BC₂¹⁶⁺ as an equilateral triangle: a lower bound from the local energy, built term by term

An electron moves around these fixed nuclei, with positions (x, y, z) in bohr:
  1: charge 5 at (0.336, 0, 0)
  2: charge 6 at (−0.097, 0.25, 0)
  3: charge 6 at (−0.097, −0.25, 0)
E is the ground-state energy. In atomic units, without the constant repulsion between the nuclei, H = −∇²/2 + V, where V is the sum over the nuclei of −(charge)/(distance from the nucleus). Write Δ for ∇².
A variational calculation with many Gaussians gives E ≈ −44.512 (computed). The task is to prove a lower bound without a basis set.

Terms that are alike share a coefficient, and are written as sums:
  Σ is over all the nuclei
  Σ_A is over nucleus 1
  Σ_B is over nuclei 2 and 3
  Σ_K is over the pairs (1, 2) and (1, 3), 0.50 apart
  Σ_L is over the pair (2, 3), 0.50 apart
  Σ_T is over the triple (1, 2, 3)
Inside a sum, a, b and d are the electron's distances from the first, second and third nucleus. So |∇a| = 1 and Δa = 2/a, and c = ∇a·∇b is the cosine of the angle between the directions to the two nuclei. Also r² = x² + y² + z².

The local energy of φ = exp(−S) is
  W = Hφ/φ = V + ΔS/2 − |∇S|²/2.
For any state ψ, integration by parts gives ⟨ψ|H − W|ψ⟩ = ∫|∇ψ − ψ∇φ/φ|²/2 ≥ 0, so E ≥ inf W (Barta's inequality). Here S must be finite inside the region. It may have cusps, but no kink across a surface, which would add a delta function to W. W is concave in the coefficients of S, so optimizing them is a convex problem with one constraint for each configuration, and only a few constraints are active. Adding a multiple of f to S changes W at the rate Δf/2 − ∇S·∇f. It can raise the best bound by at most its coefficient times the sum of these rates, weighted by the active constraints' Lagrange multipliers. Limits are for ε → 0⁺. Where W diverges, the constraint is that its leading coefficient is not negative, and the rates are those of that coefficient. The rates use the printed coefficients. Multipliers and optimized values are only computed. The multipliers add up to 1, apart from those where W diverges, and negligible ones are left out. “Proved” means that W ≥ the bound was verified for all configurations by interval arithmetic on boxes, with 1/r as a coordinate far away, and with each pole bounded through its coefficient. Proved bounds are rounded down, and the gaps and their percentages come from the bounds and E as printed.

Start with S = α Σ_A(a) + β Σ_B(a), a product of orbitals on all the nuclei. W's poles at the nuclei must not be negative, so α ≥ 5 and β ≥ 6. But far away all the ∇a are parallel, so |∇S|² tends to at least 289, and the best bound is only −289/2. S needs each cusp only near its own nucleus.

Each new term comes from a scan of simple ones, with additive constants sized from the variational calculation. Every candidate in turn is added, with all the coefficients roughly optimized, and one is picked by how close its bound comes to the computed E, with a penalty for a long formula. The other candidates shown are sampled afterwards, favouring those that gain, but leaving out any that beat it or nearly tie. Pairs of the candidates shown are tried too, though some may be skipped. A pair is kept only if it looks clearly better than those tried that include the term picked and have no tiny coefficient. The search also tries dropping a term that it added earlier. These tries are reported only when they are adopted.

Round 1. About 160 candidates are tried for a term γf, including these:
  f = ln(0.7 Σ_A(exp(−3a)) + Σ_B(exp(−3a))).
  f = Σ_L(ab/(0.5 + a + b)), Δf = Σ_L(2a/(b(0.5 + a + b)) + 2b/(a(0.5 + a + b)) + 2c/(0.5 + a + b) − 2a(2 + c)/(0.5 + a + b)² − 2b(2 + c)/(0.5 + a + b)² + 4ab(1 + c)/(0.5 + a + b)³).
  f = Σ_L((a − b)²/(a + b)²), Δf = Σ_L(4(a − b)/(a(a + b)²) − 4(a − b)/(b(a + b)²) + 4(1 − c)/(a + b)² − 4(a − b)²/(a(a + b)³) − 4(a − b)²/(b(a + b)³) + 12(1 + c)(a − b)²/(a + b)⁴).
  f = Σ_B(ln(0.5 + a)), Δf = Σ_B(2/(a(0.5 + a)) − 1/(0.5 + a)²).
  f = Σ_T(abd/(a + b + d)²).
  f = z²/(0.02 + r²), Δf = 2/(0.02 + r²) − 14z²/(0.02 + r²)² + 8r²z²/(0.02 + r²)³.
With all the coefficients optimized again:
  f | best γ | bound
  ln(0.7 Σ_A(exp(−3a)) + Σ_B(exp(−3a))) | −3.1 | −46.2
  Σ_L(ab/(0.5 + a + b)) | 17 | −74.5
  Σ_L((a − b)²/(a + b)²) | −1.5 | −91.7
  Σ_B(ln(0.5 + a)) | 8.5 | −86.4
  Σ_T(abd/(a + b + d)²) | 26 | −52.5
  z²/(0.02 + r²) | no gain (meaning under about 1% of what is left to gain)
Keep ln(0.7 Σ_A(exp(−3a)) + Σ_B(exp(−3a))), so that S = α Σ_A(a) + β Σ_B(a) + γ ln(0.7 Σ_A(exp(−3a)) + Σ_B(exp(−3a))).
With γ = −3.1, β = −0.4 and α = −0.4, E ≥ −46.21 is proved, which leaves a gap of 1.7 to the computed E.
At the optimum, the active constraint is:
  (1) (−0.06, 0.25, 0.13), 0.14 from nucleus 2: multiplier 1

Round 2. About 150 candidates are tried for a term δf, including these:
  f = Σ_K((a − b)³), Δf = Σ_K(−6a²/b + 30a + 6b²/a − 30b − 12ac + 12bc).
  f = ln(Σ(1/(0.5 + a))), for which, with m for the sum, ∇m = Σ((−1/(0.5 + a)²)∇a), Δm = Σ(2/(0.5 + a)³ − 2/(a(0.5 + a)²)) and Δf = Δm/m − |∇m|²/m².
  f = Σ_L(ab/(0.5 + a + b)).
  f = Σ_L(1/(a + b)), Δf = Σ_L(−2/(a(a + b)²) − 2/(b(a + b)²) + 4(1 + c)/(a + b)³).
With all the coefficients optimized again:
  f | rate at (1) | best δ | bound
  Σ_K((a − b)³) | 1.4 | 0.21 | −45.92
  ln(Σ(1/(0.5 + a))) | 0.65 | 1.2 | −45.47
  Σ_L(ab/(0.5 + a + b)) | 0.18 | 0.80 | −46.06
  Σ_L(1/(a + b)) | 9.3 | 0.060 | −45.67
Keep ln(Σ(1/(0.5 + a))), so that S = α Σ_A(a) + β Σ_B(a) + γ ln(0.7 Σ_A(exp(−3a)) + Σ_B(exp(−3a))) + δ ln(Σ(1/(0.5 + a))).
With δ = 1.2, γ = −3.48, β = −0.364 and α = −0.175, E ≥ −45.48 is proved, which leaves a gap of 0.97.
At the optimum, the active constraints are:
  (1) (−0.066, 0.226, 0.149), 0.15 from nucleus 2: multiplier 0.97
  (2) (−0.5/ε, 0.9/ε, 0), far away: multiplier 0.03
  (3) (ε − 0.097, 0.25, 0), on nucleus 2: εW → β − 2.17γ − δ − 6 (to three digits), multiplier 0.77

Round 3. About 150 candidates are tried for a term ηf, including these:
  f = x²/√(0.05 + r²), Δf = −7x²/((0.05 + r²)√(0.05 + r²)) + 3r²x²/((0.05 + r²)²√(0.05 + r²)) + 2/√(0.05 + r²).
  f = y²/(0.05 + r²), Δf = 2/(0.05 + r²) − 14y²/(0.05 + r²)² + 8r²y²/(0.05 + r²)³.
  f = Σ_T(1/(a + b + d)).
Two more from the sample are left out, because their weighted sums of rates are unreliable.
With all the coefficients optimized again:
  f | rates at (1), (2), (3) | weighted sum | best η | bound
  x²/√(0.05 + r²) | 2.7, −2.2, 0 | 2.6 | 0.14 | −45.18
  y²/(0.05 + r²) | −3.6, 0, 0 | −3.5 | −0.0098 | −45.44
  Σ_T(1/(a + b + d)) | 3.2, 0, −1.0 | 2.3 | 0.066 | −45.35
Keep x²/√(0.05 + r²), so that S = α Σ_A(a) + β Σ_B(a) + γ ln(0.7 Σ_A(exp(−3a)) + Σ_B(exp(−3a))) + δ ln(Σ(1/(0.5 + a))) + ηx²/√(0.05 + r²).
With η = 0.137, δ = 1.1, γ = −3.47, β = −0.4 and α = −0.25, E ≥ −45.2 is proved, which leaves a gap of 0.69.

So far, S = −0.25 Σ_A(a) − 0.4 Σ_B(a) − 3.47 ln(0.7 Σ_A(exp(−3a)) + Σ_B(exp(−3a))) + 1.1 ln(Σ(1/(0.5 + a))) + 0.137x²/√(0.05 + r²)
gives E ≥ −45.2. The gap is 1.5% of the binding energy, −E.

The search went further. Those steps are left out, as each gained little or was not proved, but they did lead to a better bound. The best one proved is E ≥ −45.14, which leaves a gap of 0.63, and comes from
  S = −0.18 Σ_A(a) − 0.36 Σ_B(a) − 3.43 ln(0.7 Σ_A(exp(−3a)) + Σ_B(exp(−3a))) + 1.1 ln(Σ(1/(0.5 + a))) + 0.1x²/√(0.05 + r²) − 0.004(x³ − 3xy²)/(0.05 + r²)².